Is the CCSD density matrix that of any state? Nitroallene (C₃H₃NO₂) with C3–H3 at 1.6 Å, (10e, 9o)

The model geometry is Cs, with these bond lengths in Å: C1–C2 1.29; C2–C3 1.30; C3–N 1.44; N–O1 1.21; N–O2 1.21; C1–H1, C1–H2 1.08; C3–H3 1.07. Angles: C1–C2–C3 180°, C2–C3–N 121°, O1–N–C3 116°, O2–N–C3 119°, H3–C3–N 114°, H1–C1–C2 122°. Dihedrals: H1–C1–C3–N −89°, C2–C3–N–O1 180°, O2–N–C3–C2 0°, H3–C3–N–O1 0°. From there C3–H3 is set to 1.6 Å, the pieces moving rigidly. H is the Coulomb Hamiltonian of 10 electrons in the 9 natural orbitals of a ¹A′ CASSCF/6-31G solution, with 17 inner orbitals (16 a′, 1 a″) kept full. This finite model is defined by its integrals in double precision, and its lower bounds say nothing about the continuum.

Orbitals (Cs labels; main atomic weights):
1 (a″): π(N–O); N 2p 60%, O2 2p 21%
2 (a′): π(C–C); C3 2p 28%, C2 2p 27%, H3 1s 19%
3 (a″): π(C2–C3); C3 2p 54%, C2 2p 42%
4 (a′): mixed; C1 2p 33%, H3 1s 26%, C2 2p 22%
5 (a″): nonbonding; O1 2p 52%, O2 2p 48%
6 (a″): π*(N–O); N 2p 33%, O1 2p 29%, O2 2p 27%
7 (a′): σ*(C3–H3); H3 1s 33%, C1 2p 32%, C2 2p 18%
8 (a″): π*(C2–C3); C2 2p 44%, C3 2p 43%
9 (a′): π*(C–C); C2 2p 30%, H3 1s 22%, C1 2p 19%

The determinant Φ with occupations |222220000⟩ lies at −319.0639 hartree. E is H's lowest singlet eigenvalue, in millihartree (mEh) from there, and −E will be called the correlation energy. Which positivity conditions do the CCSD moments break, and does that take the CCSD energy below E?

Energy bounds are rounded outwards (lower ones down, upper ones up), and the Hartree–Fock, MP2, CCSD and CCSD(T) energies towards E. The bounds' gaps, and the percentages that follow, come from the printed numbers.

⟨H⟩ is linear in the one- and two-electron density matrices (the moments), so its minimum under conditions that every state obeys is a lower bound, here certified in interval arithmetic. The minimizing moments are called the optimum. With annihilators a, occupations n = a†a and their total N, ⟨B†B⟩ ≥ 0 for any linear combination B of monomials aa (D), a†a† (Q) or a†a (G). For aaa (T1) or a†aa (T2), the three-electron terms cancel in ⟨B†B + BB†⟩ ≥ 0. The moments are spin-invariant, and obey the sum rules ⟨X(N − 10)⟩ = ⟨XS_z⟩ = 0 for X = 1 or a†a.

Full CI (2,676 ¹A′ functions) gives a state Ψ with the leading weights |222220000⟩ 0.807, |222202000⟩ 0.060, |212120101⟩ 0.031, |220220020⟩ 0.022, |222020200⟩ 0.020, |202220200⟩ 0.0072. Ψ proves E ≤ −166.315 and is numerically exact, so a lower bound's gap to that is its own slack. MP2, CCSD (iterated from the CISD amplitudes) and CCSD(T) are floating-point values for the same H, on the restricted Hartree–Fock solution that Φ relaxes to. Its HOMO–LUMO gap is 0.53 hartree. In mEh from Φ, it lies at −5.228, MP2 at −102.717, CCSD at −164.912 and CCSD(T) at −166.013.

The CCSD moments are symmetrized matrix elements between its left (Λ) and right states. They obey the sum rules and give its energy, but since the two states differ, squares need not be positive. Like the optima, they are uncertified. In this selection, n with no arrow counts both spins, and S is an orbital's spin.
rounded mean of | Ψ | CCSD | DQG+T1+T2 | DQG
n₁ | 1.987 | 1.987 | 1.987 | 1.983
n₂ | 1.926 | 1.927 | 1.925 | 1.921
n₃ | 1.919 | 1.920 | 1.917 | 1.903
n₄ | 1.897 | 1.899 | 1.896 | 1.886
n₅ | 1.855 | 1.859 | 1.855 | 1.851
n₆ | 0.162 | 0.159 | 0.163 | 0.170
n₇ | 0.106 | 0.104 | 0.108 | 0.122
n₈ | 0.076 | 0.074 | 0.078 | 0.089
n₉ | 0.071 | 0.070 | 0.072 | 0.076
a†₆↑a†₆↓a₅↓a₅↑ | −0.250 | −0.248 | −0.250 | −0.251
a†₈↑a†₈↓a₃↓a₃↑ | −0.160 | −0.159 | −0.160 | −0.166
a†₇↑a†₇↓a₄↓a₄↑ | −0.148 | −0.147 | −0.150 | −0.172
S₇·S₉ | −0.026 | −0.027 | −0.026 | −0.017
S₂·S₄ | −0.026 | −0.026 | −0.025 | −0.016

An eigenvalue is the least value of a condition's mean square over B with coefficients of norm 1. For the CCSD moments:
condition | eigenvalue | its operator B
D | −0.00037 | 0.86 a₈↓a₈↑ − 0.39 a₉↓a₉↑ + 0.16 a₈↓a₆↑ − 0.16 a₈↑a₆↓ + 0.12 a₃↓a₃↑ + …
Q | −0.00029 | 0.70 a†₂↑a†₂↓ − 0.63 a†₃↑a†₃↓ + 0.15 a†₂↑a†₄↓ − 0.15 a†₂↓a†₄↑ + 0.12 a†₄↑a†₄↓ + …
G | −0.00052 | 0.40 a†₂↑a₉↑ + 0.40 a†₂↓a₉↓ − 0.34 a†₃↑a₈↑ − 0.34 a†₃↓a₈↓ − 0.29 a†₄↑a₇↑ + …
T1 | −0.00022 | 0.61 a₈↓a₆↑a₁↑ − 0.49 a₈↑a₆↓a₁↑ + 0.37 a₈↓a₈↑a₁↑ + 0.36 a₆↓a₆↑a₁↑ − 0.16 a₈↑a₆↓a₅↑ + …
T2 | −0.0022 | 0.47 n₆↓a₆↑ − 0.30 n₅↑a₆↑ − 0.30 n₅↓a₆↑ + 0.28 a†₆↓a₅↓a₅↑ + 0.23 n₈↓a₆↑ + …

CCSD violates D, for example on orbitals 2 [π(C–C)], 4 [mixed] and 9 [π*(C–C)]. Take B₁ = a₂↓a₂↑, B₂ = a₄↓a₄↑ and B₃ = a₉↓a₉↑.
rounded mean of | Ψ | CCSD
B₁†B₁ = n₂↑n₂↓ | 0.94120 | 0.94126
B₂†B₂ = n₄↑n₄↓ | 0.92887 | 0.92894
B₃†B₃ = n₉↑n₉↓ | 0.01392 | 0.01315
B₁†B₂ = a†₂↑a†₂↓a₄↓a₄↑ | 0.01949 | 0.02004
B₁†B₃ = a†₂↑a†₂↓a₉↓a₉↑ | −0.07639 | −0.07945
B₂†B₃ = a†₄↑a†₄↓a₉↓a₉↑ | −0.08109 | −0.07985
For B = B₁ + B₂ + 12B₃, the last column gives ⟨B†B⟩ = 0.94126 + 0.92894 + 144×0.01315 + 2×0.02004 − 24×0.07945 − 24×0.07985 = −0.01932, against 0.13401 in Ψ.

CCSD violates Q, for example on orbitals 2 [π(C–C)], 4 [mixed], 7 [σ*(C3–H3)] and 9 [π*(C–C)]. Take B₁ = a†₇↑a†₉↑ and B₂ = a†₂↑a†₄↑.
rounded mean of | Ψ | CCSD
B₁†B₁ = (1−n₇↑)(1−n₉↑) = 1 − n₇↑ − n₉↑ + n₇↑n₉↑ | 0.913694 | 0.913227
B₂†B₂ = (1−n₂↑)(1−n₄↑) = 1 − n₂↑ − n₄↑ + n₂↑n₄↑ | 0.002184 | 0.000447
B₁†B₂ = a₉↑a₇↑a†₂↑a†₄↑ = a†₂↑a†₄↑a₉↑a₇↑ | 0.020166 | 0.020646
In the last column the cross term's size exceeds the Cauchy–Schwarz limit √(0.913227×0.000447) = 0.020204. For B = B₁ − 40B₂, ⟨B†B⟩ = 0.913227 + 1600×0.000447 − 80×0.020646 = −0.023253, against 2.794814 in Ψ.

CCSD violates G, for example on orbitals 3 [π(C2–C3)], 5 [nonbonding], 6 [π*(N–O)] and 8 [π*(C2–C3)]. Take B₁ = a†₆↑a₅↓, B₂ = a†₆↑a₃↓ and B₃ = a†₅↑a₈↓.
rounded mean of | Ψ | CCSD
B₁†B₁ = n₅↓(1−n₆↑) = n₅↓ − n₅↓n₆↑ | 0.91694 | 0.91872
B₂†B₂ = n₃↓(1−n₆↑) = n₃↓ − n₃↓n₆↑ | 0.88583 | 0.88551
B₃†B₃ = (1−n₅↑)n₈↓ = n₈↓ − n₅↑n₈↓ | 0.00464 | 0.00176
B₁†B₂ = (1 − n₆↑)a†₅↓a₃↓ | −0.00114 | −0.00109
B₁†B₃ = a†₅↓a₆↑a†₅↑a₈↓ = −a†₅↑a†₅↓a₈↓a₆↑ | 0.03969 | 0.03942
B₂†B₃ = a†₃↓a₆↑a†₅↑a₈↓ = a†₃↓a†₅↑a₈↓a₆↑ | −0.00995 | −0.00947
For B = 3B₁ − B₂ − 69B₃, the last column gives ⟨B†B⟩ = 9×0.91872 + 0.88551 + 4761×0.00176 + 6×0.00109 − 414×0.03942 − 138×0.00947 = −0.08685, against 13.43141 in Ψ.

CCSD violates T1, for example on orbitals 1 [π(N–O)], 3 [π(C2–C3)], 5 [nonbonding], 6 [π*(N–O)] and 8 [π*(C2–C3)]. Take B₁ = a₅↑a₃↑a₁↑, B₂ = a₈↑a₅↑a₁↑ and B₃ = a₈↑a₆↑a₅↑ (braces are anticommutators).
rounded mean of | Ψ | CCSD
{B₁†, B₁} = n₁↑n₃↑n₅↑ + (1−n₁↑)(1−n₃↑)(1−n₅↑) = 1 − n₁↑ − n₃↑ − n₅↑ + n₁↑n₃↑ + n₁↑n₅↑ + n₃↑n₅↑ | 0.884021 | 0.883518
{B₂†, B₂} = n₁↑n₅↑n₈↑ + (1−n₁↑)(1−n₅↑)(1−n₈↑) | 0.032483 | 0.034697
{B₃†, B₃} = n₅↑n₆↑n₈↑ + (1−n₅↑)(1−n₆↑)(1−n₈↑) | 0.000459 | 0.000155
{B₁†, B₂} = −[n₁↑n₅↑ − (1−n₁↑)(1−n₅↑)]a†₃↑a₈↑ = (1 − n₁↑ − n₅↑)a†₃↑a₈↑ | −0.000830 | −0.000453
{B₁†, B₃} = [n₅↑ + (1−n₅↑)]a†₁↑a†₃↑a₈↑a₆↑ = a†₁↑a†₃↑a₈↑a₆↑ | 0.012948 | 0.011921
{B₂†, B₃} = −[n₅↑n₈↑ − (1−n₅↑)(1−n₈↑)]a†₁↑a₆↑ = (1 − n₅↑ − n₈↑)a†₁↑a₆↑ | 0.000058 | −0.000862
For B = B₁ − 2B₂ − 61B₃, the last column gives ⟨B†B + BB†⟩ = 0.883518 + 4×0.034697 + 3721×0.000155 + 4×0.000453 − 122×0.011921 − 244×0.000862 = −0.063817, against 1.159708 in Ψ.

The lower bounds L are:
conditions | L | gap over −E | seconds
DQ | −1115.758 | 571% | 0.9
DQG | −180.748 | 8.7% | 0.7
DQG+T1 | −171.696 | 3.2% | 2.0
DQG+T1+T2 | −166.931 | 0.37% | 15
Each comes with an identity ⟨H⟩ − L = a sum of squares, which holds for any moments that obey the sum rules. Split by condition, the certificates found give, in mEh:
certificate | moments | D | Q | G | T1 | T2 | rounding | ⟨H⟩ − L
DQ | Ψ | 103.100 | 846.342 | – | – | – | 0.001 | 949.443
DQ | CCSD | 102.656 | 848.191 | – | – | – | −0.001 | 950.846
DQG | Ψ | 1.643 | 2.237 | 10.552 | – | – | 0.001 | 14.433
DQG | CCSD | 1.604 | 2.535 | 11.697 | – | – | 0.000 | 15.836
DQG+T1 | Ψ | 0.175 | 0.252 | 2.483 | 2.470 | – | 0.001 | 5.381
DQG+T1 | CCSD | 0.112 | 0.426 | 3.564 | 2.683 | – | −0.001 | 6.784
DQG+T1+T2 | Ψ | 0.012 | 0.021 | 0.221 | 0.000 | 0.361 | 0.001 | 0.616
DQG+T1+T2 | CCSD | 0.022 | 0.149 | 0.507 | 0.000 | 1.342 | −0.001 | 2.019

CCSD is at least 1.403 mEh above E (about 0.84% of −E), although no state has its moments. CCSD(T) is at least 0.302 mEh above E (about 0.18% of −E). MP2 is at least 63.598 mEh above E (about 38% of −E).